Casimir inequalities for the spin-(3/2, ½, ½, 3/2) Heisenberg chain of linked tetrahedra

Each cell n ∈ ℤ has spins aₙ, bₙ, cₙ and dₙ of lengths 3/2, ½, ½ and 3/2 (ħ = 1), and

H = Σₙ [4 (aₙ·bₙ + aₙ·cₙ + aₙ·dₙ + bₙ·cₙ + bₙ·dₙ + cₙ·dₙ) + 3 dₙ·aₙ₊₁].

Bound the ground-state energy per cell, e, in exact rationals by adding angular momenta.

Bounds and percentage ranges are rounded outwards (lower ends down, upper ends up). The gap and percentages come from the printed bounds.

Averaged over n, let x = ⟨aₙ·bₙ + aₙ·cₙ + bₙ·dₙ + cₙ·dₙ⟩/4, y = ⟨aₙ·dₙ⟩, z = ⟨bₙ·cₙ⟩ and u = ⟨dₙ·aₙ₊₁⟩, so that e = 16x + 4y + 4z + 3u. A block here is two groups of spins, with one coupling inside each and one between them. The pairs in a group of total length A add up to [A(A + 1) − Σs(s + 1)]/2, and groups of lengths A ≥ B have a scalar product in [−B(A + 1), AB]. A block's lowest level, averaged over its images under the lattice's symmetries, is a linear inequality on the means, and a linear program combines these.

Single bonds give x ≥ −5/4, y ≥ −15/4, z ≥ −3/4 and u ≥ −15/4, so e ≥ −20 − 15 − 3 − 45/4 = −197/4 = −49.25.

Blocks of three spins:
- With a₁ + d₁ of length 0, 1, 2 or 3, 4 b₁·(a₁ + d₁) + a₁·d₁ is at least 0 − 15/4 = −15/4, −4 − 11/4 = −27/4, −6 − 3/4 = −27/4 or −8 + 9/4 = −23/4, so 8x + y ≥ −27/4 (the last optimum had −55/4).
- With b₁ + c₁ of length 0 or 1, 2 a₁·(b₁ + c₁) + 5 b₁·c₁ is at least 0 − 15/4 = −15/4 or −5 + 5/4 = −15/4, so 4x + 5z ≥ −15/4 (was −35/4).
- d₁·(a₁ + a₂) ≥ −3/2×(3 + 1), so y + u ≥ −6 (was −15/2).
Then e = (8/5)(8x + y) + (4/5)(4x + 5z) + (12/5)(y + u) + (3/5)u ≥ −54/5 − 3 − 72/5 − 9/4 = −609/20 = −30.45. An optimal point is x = −9/16, y = −9/4, z = −3/10, u = −15/4.

Blocks of four spins:
- With a₁ + c₁ + d₁ of length ½, 3/2, 5/2 or 7/2, 3 b₁·(a₁ + c₁ + d₁) + a₁·c₁ + a₁·d₁ + c₁·d₁ is at least −9/4 − 15/4 = −6, −15/4 − 9/4 = −6, −21/4 + 1/4 = −5 or −27/4 + 15/4 = −3, so 8x + y + 3z ≥ −6 (was −153/20).
Then e = (2/3)(8x + y) + (4/3)(8x + y + 3z) + 2(y + u) + u ≥ −9/2 − 8 − 12 − 15/4 = −113/4 = −28.25. An optimal point is x = −9/16, y = −9/4, z = 1/4, u = −15/4. Such blocks of five or six gain nothing in x, y, z and u alone.

Bring in the uncoupled p = ⟨bₙ·aₙ₊₁ + cₙ·aₙ₊₁ + dₙ·bₙ₊₁ + dₙ·cₙ₊₁⟩/4 and q = ⟨aₙ·aₙ₊₁ + dₙ·dₙ₊₁⟩/2, which must cancel in the end:
- (a₁ + b₁ + d₁)² ≥ 3/4 (spin ½ or more) puts its three pairs' sum at or above (3/4 − 2×15/4 − 3/4)/2, so 2x + y ≥ −15/4.
- With a₁ + b₁ + c₁ + a₂ of length 0, 1, 2, 3 or 4, 2 d₁·(a₁ + b₁ + c₁ + a₂) + a₁·b₁ + a₁·c₁ + a₁·a₂ + b₁·c₁ + b₁·a₂ + c₁·a₂ is at least −9/2, −17/2, −21/2, −21/2 or −19/2, so 6x + 2y + z + 2u + 2p + q ≥ −21/2.
- With a₁ + b₁ + c₁ of length ½, 3/2 or 5/2, −a₂·(a₁ + b₁ + c₁) + a₁·b₁ + a₁·c₁ + b₁·c₁ is at least −3/4 − 9/4 = −3, −9/4 − 3/4 = −3 or −15/4 + 7/4 = −2, so 2x + z − 2p − q ≥ −3.
Then e = (2/3)(2x + y) + (1/3)(8x + y + 3z) + (3/2)(6x + 2y + z + 2u + 2p + q) + (3/2)(2x + z − 2p − q) ≥ −5/2 − 2 − 63/4 − 9/2 = −99/4 = −24.75. An optimal point is x = 0, y = −15/4, z = −3/4, u = −9/4, p = 0, q = 9/4.

All two-group blocks of up to six among seven consecutive spins (ordered a₁, b₁, c₁, d₁, a₂, …), with 11 unknowns, stay at −99/4. The uncoupled p and q were picked with hindsight, by trying subsets of the means in this program's certificate.

From above, take products of blocks in which two groups at full length are coupled to their least total spin. The projection theorem gives the moments, and a bond between blocks has their product. Periods of 1 and 2 cells were searched.
- Single spins, repeated every cell: point a₁, c₁ up and b₁, d₁ down. Then x = (−2×3/4 + 2×3/4)/4 = 0, y = −9/4, z = −1/4 and u = −9/4, so e ≤ −67/4 = −16.75.
- Pairs, repeated every cell: couple b₁ with c₁ to a singlet, so that ⟨b₁·c₁⟩ = −3/4; point a₁ up and d₁ down. Then x = 0, y = −9/4, z = −3/4 and u = −9/4, so e ≤ −75/4 = −18.75.
- Up to four spins, repeated every two cells: couple a₁ + a₂ (spin 3) with d₁ + b₂ (spin 2) to total spin 1, pointing up, so that, for example, ⟨a₁·d₁⟩ = −3, ⟨a₁·b₂⟩ = −1, ⟨aᶻ₁⟩ = 1, ⟨dᶻ₁⟩ = −3/4 and ⟨bᶻ₂⟩ = −1/4; couple b₁ with c₁ to a singlet, so that ⟨b₁·c₁⟩ = −3/4; couple d₂ with c₂ to total spin 1, pointing down, so that ⟨c₂·d₂⟩ = −5/4, ⟨dᶻ₂⟩ = −5/4 and ⟨cᶻ₂⟩ = 1/4. Then x = (4×0 − 1 − 5/4 + 1/4 + 5/16)/8 = −27/128, y = (−3 − 5/4)/2 = −17/8, z = (−3/4 − 1/16)/2 = −13/32 and u = (−3 − 5/4)/2 = −17/8, so e ≤ −159/8 = −19.875.

Numerically, locally translation-invariant density matrices on 8 spins certify e ≥ −24.076 (2 s for the best cluster tried), and a matrix-product state of bond dimension 32 certifies e ≤ −22.909 (1 s). The gap between the rational bounds −99/4 and −159/8 is 4.88, about 21% of |e| ≈ 22.909. By the numerical bounds, the rational lower bound's own error is 13 to 38% of that gap.

The matrix-product state has x = 0.0000, y = −3.0316, z = −0.7500, u = −2.5945, p = 0.0000 and q = 1.8209 (uncertified). Its excess over −99/4, which includes its own error, is the sum of each inequality's slack times its multiplier:

inequality | slack | multiplier | product
2x + y ≥ −15/4 | 0.7184 | 2/3 | 0.4789
8x + y + 3z ≥ −6 | 0.7184 | 1/3 | 0.2395
6x + 2y + z + 2u + 2p + q ≥ −21/2 | 0.3187 | 3/2 | 0.4781
2x + z − 2p − q ≥ −3 | 0.4291 | 3/2 | 0.6437

These products, from the rounded means, add up to 1.8402.

With coupling J on the u bonds, e = 16x + 4y + 4z + Ju. Leaving out the uncoupled pairs, the inequalities above give:

J | optimal x, y, z, u | e ≥
0 to 2 | −1/2, −11/4, 1/4, −13/4 | −18 − (13/4)J
2 to 16 | −9/16, −9/4, 1/4, −15/4 | −17 − (15/4)J